Classical Heisenberg spins on the three-layer bcc(100) film, with J₁ and J₂

The infinite three-layer bcc(100) film consists of the integer points (x, y, z) with x ≡ y ≡ z mod 2 and z = 0, 2 (type A) or 1 (type B), with metric R² = x² + y² + z². Each site has a classical unit vector S in three dimensions, and H = Σ J Sᵢ·Sⱼ, counting each pair once, with couplings labelled by symmetry class.

class | R² | example | pairs per site
1 | 3 | (0,0,0) to (1,1,1), A–B | 8/3
2 | 4 | (0,0,0) to (2,0,0), A–A, Δz = 0 | 4/3

Bound the ground-state energy per site, E₀, for (J₁, J₂) = (10, 7), (8, 9), (10, 3) and (8, 1).

Decimal bounds are rounded outwards (lower ones down, upper ones up). Gaps come from the printed bounds.

The Luttinger–Tisza method relaxes |S| = 1 on every site to ⟨|S|²⟩ = 1 on average. The energy is then a quadratic form in Fourier modes, so E₀ ≥ min λ(k), where λ is the lowest eigenvalue of Λ = ½ Σ J e^(ik·r), summed over the separations r from one sublattice to another. Here k·r = ux + vy, and the sublattices are those of (0,0,0), (0,0,2) and (1,1,1). The nonzero upper entries are
Λ₁₁ = Λ₂₂ = J₂(cos 2u + cos 2v)
Λ₁₃ = Λ₂₃ = 2J₁ cos u cos v

Symmetric points of the zone, with some exact eigenvalues, are:
k₁ = (0°, 0°): 2J₂, and two more
k₂ = (90°, 0°): 0 (×3)
k₃ = (90°, 90°): −2J₂ (×2), 0

For (10, 7), in terms of each class's mean C = ⟨Sᵢ·Sⱼ⟩, the energy per site is E = (80/3)C₁ + (28/3)C₂ ≥ −36. A squared sum of the spins a, b, c, … of a cluster is never negative, and averaging it over the cluster's symmetry images constrains these means. Brackets give the classes of its pairs. Elaborate squares can do better than simple ones, but are listed only where they match the best bound from λ.
On the triangle a (0,0,0), b (2,0,0), c (1,1,1) [ac, bc in class 1; ab in 2], ⟨|a + b + 2c|²⟩ = 6 + 8C₁ + 2C₂, so L₁ = 3 + 4C₁ + C₂ ≥ 0.
On the sites of L₁, L₂ = ⟨|a + b + c|²⟩ = 3 + 4C₁ + 2C₂ ≥ 0. So E + 20 = 4L₁ + (8/3)L₂ ≥ 0.
In floating point, λ = −22.1376, 0, −14 at the symmetric points. The least found is −22.1376, at k₁. That is weaker than the bound so far. The eigenvector at (0°, 0°) would need |S|² = (0.57, 0.57, 1.86) on the sublattices.
Lyons and Kaplan fix ⟨|S|²⟩ on each type of site, so a shift of Λ’s diagonal that sums to zero costs unit spins nothing. Adding −34/7 on A and 68/7 on B lifts the least λ to −132/7, at k₁ and k₃. A grid of N steps along each reciprocal period misses at most B(2π/N)²/8, where B sums bounds on Λ's second derivatives in those phases. With B = 24, the grid N = 8192 (refined only where needed, in interval arithmetic) has the least λ = −132/7, and so proves E₀ ≥ −18.8572.
Collinear spins at azimuth k·r + φ on the site at r (one φ for each sublattice), with k = (0°, 0°), φ = (0°, 0°, 180°), all at polar angle 90° (as whenever none is given), have C = (−1, 1) and E = −52/3. Coplanar spins with k = (90°, 90°), φ = (180°, 180°, 180°) and polar angles (44.4°, 44.4°, 180°) have C = (−0.714473, 0.020942) and E ≤ −18.8571. So −18.8572 ≤ E₀ ≤ −18.8571. Relative to the size of the upper bound, the gaps were 91% (bonds), 6.1% (squares) and 0.00053% (Lyons–Kaplan, all from the grid and rounding).

For (8, 9), E = (64/3)C₁ + 12C₂ ≥ −100/3. Better, E + 52/3 = (16/3)L₂ + (4/3)(1 + C₂) ≥ 0.
Here λ = −15.3516, 0, −18 at the symmetric points. The least found is −18, at k₃. That is weaker than the bound so far.
Adding 63/50 on A and −63/25 on B lifts the least λ to −16.7416, at k₁. With B = 26, the grid N = 8192 has the least λ = −16.74159, and so proves E₀ ≥ −16.7416.
Collinear spins with k = (90°, −90°), φ = (0°, 180°, 0°) have C = (0, −1) and E = −12. Coplanar spins with k = (90°, −90°), φ = (0°, 0°, 180°) and polar angles (116.4°, 116.4°, 0°) have C = (−0.444635, −0.604599) and E ≤ −16.7407. So −16.7416 ≤ E₀ ≤ −16.7407. The gaps were 99% (bonds), 3.5% (squares) and 0.0054% (Lyons–Kaplan).

For (10, 3), E = (80/3)C₁ + 4C₂ ≥ −92/3. Better, E + 68/3 = 4L₁ + (32/3)(1 + C₁) ≥ 0.
Here λ = −25.4429, 0, −6 at the symmetric points. The least found is −25.4429, at k₁. That is weaker than the bound so far. The eigenvector at (0°, 0°) would need |S|² = (0.67, 0.67, 1.66) on the sublattices.
Adding −26/3 on A and 52/3 on B lifts the least λ to −68/3, at k₁.
Collinear spins with k = (0°, 0°), φ = (0°, 0°, 180°) have C = (−1, 1) and E = −68/3. So E₀ = −68/3. The gaps were 35% (bonds) and 0 (squares).

For (8, 1), E = (64/3)C₁ + (4/3)C₂ ≥ −68/3. Better, E + 20 = (4/3)L₁ + 16(1 + C₁) ≥ 0.
Here λ = −21.6495, 0, −2 at the symmetric points. The least found is −21.6495, at k₁. That is weaker than the bound so far. The eigenvector at (0°, 0°) would need |S|² = (0.717, 0.717, 1.566) on the sublattices.
Adding −6 on A and 12 on B lifts the least λ to −20, at k₁.
Collinear spins with k = (0°, 0°), φ = (0°, 0°, 180°) have C = (−1, 1) and E = −20. So E₀ = −20. The gaps were 13% (bonds) and 0 (squares).